Weighted clusters for the spin-1/2 XXZ model on the sodalite net, Δ = 0.5

Spins 1/2 sit on the infinite sodalite net (the edges of packed truncated octahedra). Its 3D cell has six sites (A1 to A6), and A5(0,0,−1) is A5 shifted by (0,0,−1) cells. Each cell's twelve bonds are equivalent, with J = 1: A1–A2, A1–A3, A1–A4, A1–A5(0,0,−1), A2–A3(−1,0,0), A2–A5, A2–A6, A3–A4(0,−1,0), A3–A6(0,−1,−1), A4–A5(1,1,0), A4–A6, A5–A6(0,−1,0).
H = Σ J (SˣᵢSˣⱼ + SʸᵢSʸⱼ + Δ SᶻᵢSᶻⱼ) counts each bond once, with Δ = 0.5 and ħ = 1. Bound the ground-state energy per site, e.

Bounds are rounded outwards (lower ones down, upper ones up). Unless stated otherwise, gaps and percentages come from the printed numbers.

Let t be the mean of ⟨SˣSˣ + SʸSʸ⟩ over the bonds and z that of ⟨SᶻSᶻ⟩ over the bonds. Then e = 2t + z. One bond splits by its total Sᶻ, with levels −0.625, 0.375, 0.125. Term by term, e ≥ −2 × 0.625 = −1.2500.

Any state bounds e from above. These repeat a unit along the given cell vectors, perhaps with commuting or disjoint gates on top, so that interval arithmetic can evaluate them on the infinite lattice.
optimized unit | repeated by | e ≤
twelve unentangled spins | (1,1,0) (1,0,1) (0,1,1) | −0.5 + 10⁻⁶
twelve spins with 24 commuting gates exp(−iθSᶻSᶻ), one a bond, in local axes | (1,1,0) (1,0,1) (0,1,1) | −0.5840
one 12-site cluster | (1,1,0) (1,0,1) (0,1,1) | −0.5586
one 12-site cluster joined by three 4-site gates | (1,1,0) (1,0,1) (0,1,1) | −0.5912

For Anderson's cluster bound, spread one cell's total couplings, 12 for t and 6 for z, over the matching terms in a cluster, to make an operator W. Averaged over its symmetry copies, ⟨W⟩ = 6e in the ground state, so e ≥ λ/6 for its lowest eigenvalue λ. The weights can be tuned, and other terms added with weights that cancel over equivalent places, since neither changes that average. These are six of 37 clusters tried with tuned weights, each the best trade-off of bound and simplicity in its size range, except II, picked as a weaker contrast:
I, A1 with its four neighbours: A1, A2, A3, A4, A5(0,0,−1)
II, a hexagon: A1, A2, A5, A6(0,−1,0), A4(0,−1,0), A3
III, a bond with five of its six neighbours: A1, A2, A4, A3, A5(0,0,−1), A5, A3(−1,0,0)
IV, A1 with its four neighbours and four further sites: A1, A2, A4, A3, A5(0,0,−1), A6(0,−1,−1), A6, A3(0,1,0), A5(1,1,0)
V, a square with its eight neighbours: A1, A2, A6, A4, A3, A5, A3(−1,0,0), A3(0,1,0), A5(0,1,0), A5(0,0,−1), A3(0,1,1), A5(1,1,0)
VI, a square with its eight neighbours and two further sites: A1, A2, A6, A4, A3(0,1,0), A5(1,1,0), A5, A3(−1,0,0), A3, A5(0,1,0), A5(0,0,−1), A3(0,1,1), A1(0,1,1), A6(0,−1,−1)

The table has certified lower bounds on e, with the number of free weights in brackets. The gap is from a row's best bound to the best trial state's energy, relative to that energy's magnitude, 0.5912.
cluster | sites | bonds | equal weights | tuned weights | added pair terms | added four-site terms | gap | seconds
I | 5 | 4 | −0.6781 | none free | none free | none free | 15% | <0.1
II | 6 | 6 | −0.7894 | none free | none free | none free | 34% | 0.2
III | 7 | 6 | −0.6959 | −0.6644 (6) | −0.6515 (14) | −0.6508 (65) | 10% | 0.4
IV | 9 | 10 | −0.7012 | −0.6457 (12) | −0.6291 (32) | not run | 6.4% | 0.9
V | 12 | 12 | −0.6620 | −0.6325 (2) | −0.6278 (4) | −0.6273 (12) | 6.1% | 2
VI | 14 | 16 | −0.6881 | −0.6289 (6) | −0.6202 (24) | not run | 4.9% | 7
On VI, tuned weights close 61% of the gap from −0.6881 and added pair terms 9.0%. The 5 sites of I beat the 6 of II by 0.1113.

Number the sites of V from 1 to 12. Each row's terms share its weight evenly.
for | terms | equal weight | mean in a ground state of that W | tuned weight
t | 1–2, 1–4, 2–3, 3–4 | 4 | −0.209 | 7.8
t | 1–5, 1–10, 2–6, 2–7, 3–9, 3–11, 4–8, 4–12 | 8 | −0.329 | 4.2
z | 1–2, 1–4, 2–3, 3–4 | 2 | −0.042 | 0.4
z | 1–5, 1–10, 2–6, 2–7, 3–9, 3–11, 4–8, 4–12 | 4 | −0.105 | 5.6
Equal weights let t be −0.329 on 1–5 but −0.209 on the equivalent 1–2. Tuning gives these two terms the weights 0.53 and 2.0, and both means become −0.281 in a mixture of the tuned W's lowest states. For total Sᶻ = 0, 1, 2, 3, 4, W's lowest levels are −3.7949, −3.7614, −3.6566, −3.4439, −2.9777, and no other sector goes below the least of them. With these rounded weights, interval Cholesky factorization proves W ≥ −3.7950, so e ≥ −0.6325.

That optimum still tells apart operators that the lattice makes equivalent. Added terms equalize the sets (a) and (b) in turn.
set | added terms | mean just before its turn | weight
(a) | Sᶻ₁Sᶻ₃, Sᶻ₂Sᶻ₄ | 0.0003 | −1.2
(a) | Sᶻ₅Sᶻ₁₀, Sᶻ₆Sᶻ₇, Sᶻ₈Sᶻ₁₂, Sᶻ₉Sᶻ₁₁ | 0.015 | 1.2
(b) | SˣSˣ + SʸSʸ on 1–3, 2–4 | 0.225 | −1
(b) | SˣSˣ + SʸSʸ on 5–10, 6–7, 8–12, 9–11 | 0.254 | 1
The four earlier weights are now 7.8, 4.2, −0.4, 6.4. With this rounding, W ≥ −3.7668, so e ≥ −0.6278, a gain of 0.0047. With unrounded weights, the two steps bring 40% and 60% of the gain.

The best lower bound is the table's entry for VI with added pair terms, whose certificate isn't printed. So −0.6202 ≤ e ≤ −0.5912, which is 0.0912 to 0.1202 below the unentangled state's −0.5. Quantum Monte Carlo on 1296 sites at temperature 1/40 gives an uncertified −0.5939 ± 0.0003, 91% of the way from the lower bound to the upper.
uncertified mean | optimum of cluster VI | best trial state | difference × coefficient in e
t | −0.2779 | −0.2676 | 0.0206
z | −0.0643 | −0.0560 | 0.0083
The last column adds up to 0.0289, which differs from cluster VI's gap of 0.0290 owing to rounding.

Retuning cluster V, without added terms, at other values of Δ gives these bounds, beside its uncertified means:
Δ | e ≥ | t | z
−0.1 | −0.5627 | −0.29 | −0.05
0.1 | −0.5831 | −0.29 | −0.05
0.3 | −0.6062 | −0.28 | −0.06
0.7 | −0.6633 | −0.27 | −0.08
0.9 | −0.7011 | −0.26 | −0.11
1.3 | −0.8106 | −0.19 | −0.17
Used as a trial state at another Δ, the original ground state has energy e + (2z)(Δ − 0.5), which can't be below that row's bound. Since e ≤ −0.5912, Δ = 1.3 gives z ≥ (−0.8106 + 0.5912)/1.6 ≥ −0.138 and Δ = −0.1 gives z ≤ (−0.5627 + 0.5912)/(−1.2) ≤ −0.023.